Spectral gap of a quantum graph with eleven vertices and 17 wires

The wires are AB, BJ, CH, EG, FG, FH of length 1; AC, AD, BE, CI, DH, DK, EH, GH of length 2; AI, EF, FI of length 3. The Hamiltonian is −d²/dx², with ψ continuous and outgoing slopes that add up to zero at each vertex, so λ₁ = 0. Bound the gap λ₂. Does an extra wire raise it or lower it?

Bounds are rounded outwards (lower ones down, upper ones up). Percentages and ratios come from the printed bounds.

Cutting BJ or DK disconnects the graph, so rearrangement compares it only with an interval of the same length 31 (Nicaise): λ₂ ≥ π²/961 ≥ 0.0102.

From above, take ψ linear on each wire, with A = 2, B = 0, C = 0, D = 7, E = −3, F = −3, G = −3, H = −1, I = −1, J = 0, K = 11.

wire | ℓ | ∫ψ′² | ∫ψ | ∫ψ²
AB | 1 | 4 | 1 | 4/3
AC | 2 | 2 | 2 | 8/3
AD | 2 | 25/2 | 9 | 134/3
AI | 3 | 3 | 3/2 | 3
BE | 2 | 9/2 | −3 | 6
BJ | 1 | 0 | 0 | 0
CH | 1 | 1 | −1/2 | 1/3
CI | 2 | 1/2 | −1 | 2/3
DH | 2 | 32 | 6 | 86/3
DK | 2 | 8 | 18 | 494/3
EF | 3 | 0 | −9 | 27
EG | 1 | 0 | −3 | 9
EH | 2 | 2 | −4 | 26/3
FG | 1 | 0 | −3 | 9
FH | 1 | 4 | −2 | 13/3
FI | 3 | 4/3 | −6 | 13
GH | 2 | 2 | −4 | 26/3
all | 31 | 461/6 | 2 | 995/3

With its mean removed, λ₂ ≤ (461/6)/(995/3 − 2²/31) = 14291/61666 ≤ 0.2318.

On all such functions, ∫ψ′² − 0.21∫ψ² has the diagonal (1.773, 2.22, 1.65, 1.08, 1.773, 2.107, 2.22, 2.94, 0.6067, 0.93, 0.36) and the off-diagonals −1.035 for ℓ = 1, −0.57 for ℓ = 2 and −0.4383 for ℓ = 3. Of its pivots 1.77, 1.62, 1.40, 0.783, 1.54, 1.98, 0.631, −5.78, 0.728, 0.373, 0.049, one is negative, so these functions' gap exceeds 0.21. The rest of a general ψ vanishes at the vertices, adds its energy without a cross term, and costs at least π²/9. By Cauchy–Schwarz, 1/λ₂ ≤ 1/0.21 + 9/π², so λ₂ ≥ 0.1762. Dividing the wires into equal elements, the same two arguments give:

length | nodes | lower | upper | width/upper | time
1 | 25 | 0.2117 | 0.2164 | 2.2% | 2 ms
1/2 | 56 | 0.2123 | 0.2136 | 0.61% | 3 ms
1/4 | 118 | 0.21254 | 0.21283 | 0.14% | 8 ms
1/8 | 242 | 0.212580 | 0.212653 | 0.034% | 30 ms

On a wire of length ℓ, a solution of energy k² is fixed by its end values, which allows an exact count. The number of levels below k² is Σ⌊kℓ/π⌋ plus the number of negative Gaussian pivots of the vertex matrix with diagonal Σ cot kℓ and off-diagonals −1/sin kℓ.

Here every kℓ is below π, so only the pivots count.

k | pivots, A to K | count
0.46107 | 3.72, 3.43, 2.94, 1.56, 3.16, 4.08, 1.02, −21.3, 1.20, 0.744, 5.2×10⁻⁵ | 1
0.46108 | 3.72, 3.43, 2.94, 1.56, 3.16, 4.08, 1.02, −21.3, 1.20, 0.744, −1.0×10⁻⁵ | 2

The count alone gives 0.2125855 ≤ λ₂ ≤ 0.2125948, and its lower bound is 21 times the first one.

An extra wire adds both a connection and some length. The same count is repeated for four of the 55 pairs of vertices, starting where the trial ψ differs most.

added | ℓ | trial ψ at its vertices | new λ₂ ≥ | new λ₂ ≤ | change of midpoint
EK | 1 | −3, 11 | 0.26428 | 0.26429 | +24%
EK | 3 | −3, 11 | 0.22764 | 0.22765 | +7.1%
EK | 8 | −3, 11 | 0.098681 | 0.098682 | −54%
BD | 1 | 0, 7 | 0.22507 | 0.22508 | +5.9%
BD | 3 | 0, 7 | 0.19622 | 0.19623 | −7.7%
BD | 8 | 0, 7 | 0.11504 | 0.11505 | −46%
CF | 1 | 0, −3 | 0.21694 | 0.21695 | +2.0%
CF | 3 | 0, −3 | 0.20963 | 0.20964 | −1.4%
CF | 8 | 0, −3 | 0.14258 | 0.14259 | −33%
BH | 1 | 0, −1 | 0.21414 | 0.21415 | +0.73%
BH | 3 | 0, −1 | 0.21322 | 0.21323 | +0.30%
BH | 8 | 0, −1 | 0.14673 | 0.14674 | −31%

Among these, the largest rise is 24%, for EK of length 1, and the largest fall is 54%, for EK of length 8.